Quantum free energy of scalar vibrations on a three-dimensional net with coordination 3 and 7 at T = 1/10

The infinite net has sites A and B in each cell (r₁,r₂,r₃). The bonds are A–A(0,1,0), A–A(0,0,1), A–B, A–B(−1,0,0), A–B(0,−1,−1) and their translates, where a bare letter means cell 0. Each site has one displacement u, with mass 1 on A and 4 on B. Bonds have energy ½κ(u − u′)², with κ = 1 on every bond. With ħ and Boltzmann's constant 1, bound W, the excess of the quantum over the classical free energy per mode.

Bounds are rounded outwards (lower ones down, upper ones up), and the gaps between them come from the printed numbers.

W is the mean of g = T ln(sinh y/y), y = 5√x, over the eigenvalues x = ω² of D, the matrix of force constants with each row divided by the mass of its site. As a sum of T ln(1 + x/ν²) over Matsubara frequencies ν, g(x) has derivatives of alternating sign. The absolute entries of D map the site weights (6, 1) to (69, 21/4), at most 23/2 times as much, so x ≤ 23/2.

Site A has three springs to mass 4 and four springs to mass 1, so Dᵢᵢ = 7 and (D²)ᵢᵢ = 7² + 3×1/4 + 4×1 = 215/4.
Site B has three springs to mass 1, so Dᵢᵢ = 3/4 and (D²)ᵢᵢ = (3/4)² + 3×1/4 = 21/16.

For k = 0, 1, …, the moments mₖ = ⟨xᵏ⟩ begin 1, 31/8, 881/32, 28471/128, 971681/512, 34507751/2048. The means of (23/2 − x)xᵏ begin 61/8, 545/32, 12055/128, 337985/512, 10189575/2048, 322169937/8192.

A Gauss, Radau or Lobatto rule replaces the spectrum by a few weighted nodes with the same moments up to order K, fixing none, one or both ends of x's range as nodes. The others are the roots of a polynomial that is orthogonal under the weight which vanishes at those ends. The rule integrates a Hermite interpolant of g, whose remainder has one sign, so rules with a node at 0 give lower bounds and the others upper bounds.
K = 1: Lobatto gives (61/92) g(0) + (31/92) g(23/2), so W ≥ 0.452.
   Gauss gives g(31/8), so W ≤ 0.687.
K = 2: Radau gives (801/1762) g(0) + (961/1762) g(881/124), so W ≥ 0.547.
   Radau gives 0.8229 g(545/244) + (801/4522) g(23/2) ≈ 0.3924 + 0.2379, so W ≤ 0.631.
K = 3: Lobatto gives 0.3952 g(0) + 0.5159 g(2411/436) + 0.08889 g(23/2) ≈ 0 + 0.444 + 0.119, so W ≥ 0.563.
   Gauss, from the roots of 1068x² − 9877x + 8870, gives 0.6036 g(1.008) + 0.3964 g(8.240) ≈ 0.164 + 0.436, so W ≤ 0.600.
K = 4: Radau, from the roots of 3548x² − 41993x + 94694, gives 0.3131 g(0) + 0.3763 g(3.031) + 0.3106 g(8.804) ≈ 0 + 0.220 + 0.355, so W ≥ 0.575.
   Radau, from the roots of 58444x² − 468237x + 323990, gives 0.5494 g(0.7650) + 0.40620 g(7.247) + 0.044448 g(23/2) ≈ 0.121 + 0.413 + 0.060, so W ≤ 0.594.
K = 5: Lobatto, from the roots of 777576x² − 7394546x + 10751833, gives 0.2368 g(0) + 0.36157 g(1.7915) + 0.36804 g(7.7182) + 0.03362 g(23/2) ≈ 0 + 0.14818 + 0.38889 + 0.04516, so W ≥ 0.5822.
   Gauss, from the roots of 948864x³ − 15660684x² + 66295957x − 36794150, gives 0.51655 g(0.65123) + 0.32267 g(6.1133) + 0.16078 g(9.7401) ≈ 0.10055 + 0.29540 + 0.19557, so W ≤ 0.5916.

Gaps are relative to the last row's midpoint, W ≈ 0.591, and some odd K are skipped.
K | W ≥ | W ≤ | gap/W
6 | 0.5876 | 0.5911 | 0.59%
7 | 0.5893 | 0.5909 | 0.27%
8 | 0.59025 | 0.59079 | 0.091%
10 | 0.59052 | 0.59070 | 0.030%
12 | 0.590566 | 0.590633 | 0.011%
14 | 0.590591 | 0.590616 | 0.0042%
16 | 0.5906059 | 0.5906129 | 0.0012%
These rules and 16 exact moments took 0.1 s. The Wigner–Kirkwood series begins with about 1.6146 − 9.5595 + 122.59 − 1961.2 ≈ −1847, with growing terms. At K = 8, knowing only x ≤ 23 gives W ≤ 0.59083, and having no ceiling W ≤ 0.59085, which multiply the gap by 1.1 and 1.1.

The derivatives of √x and ln x alternate too, so the K = 16 rules put the zero-point energy per mode at 0.85564 ≤ ⟨ω⟩/2 ≤ 0.85612. For the classical free energy T⟨ln(ω/T)⟩ they give only the upper bound 0.2655, since the lower rule has a node at ω = 0.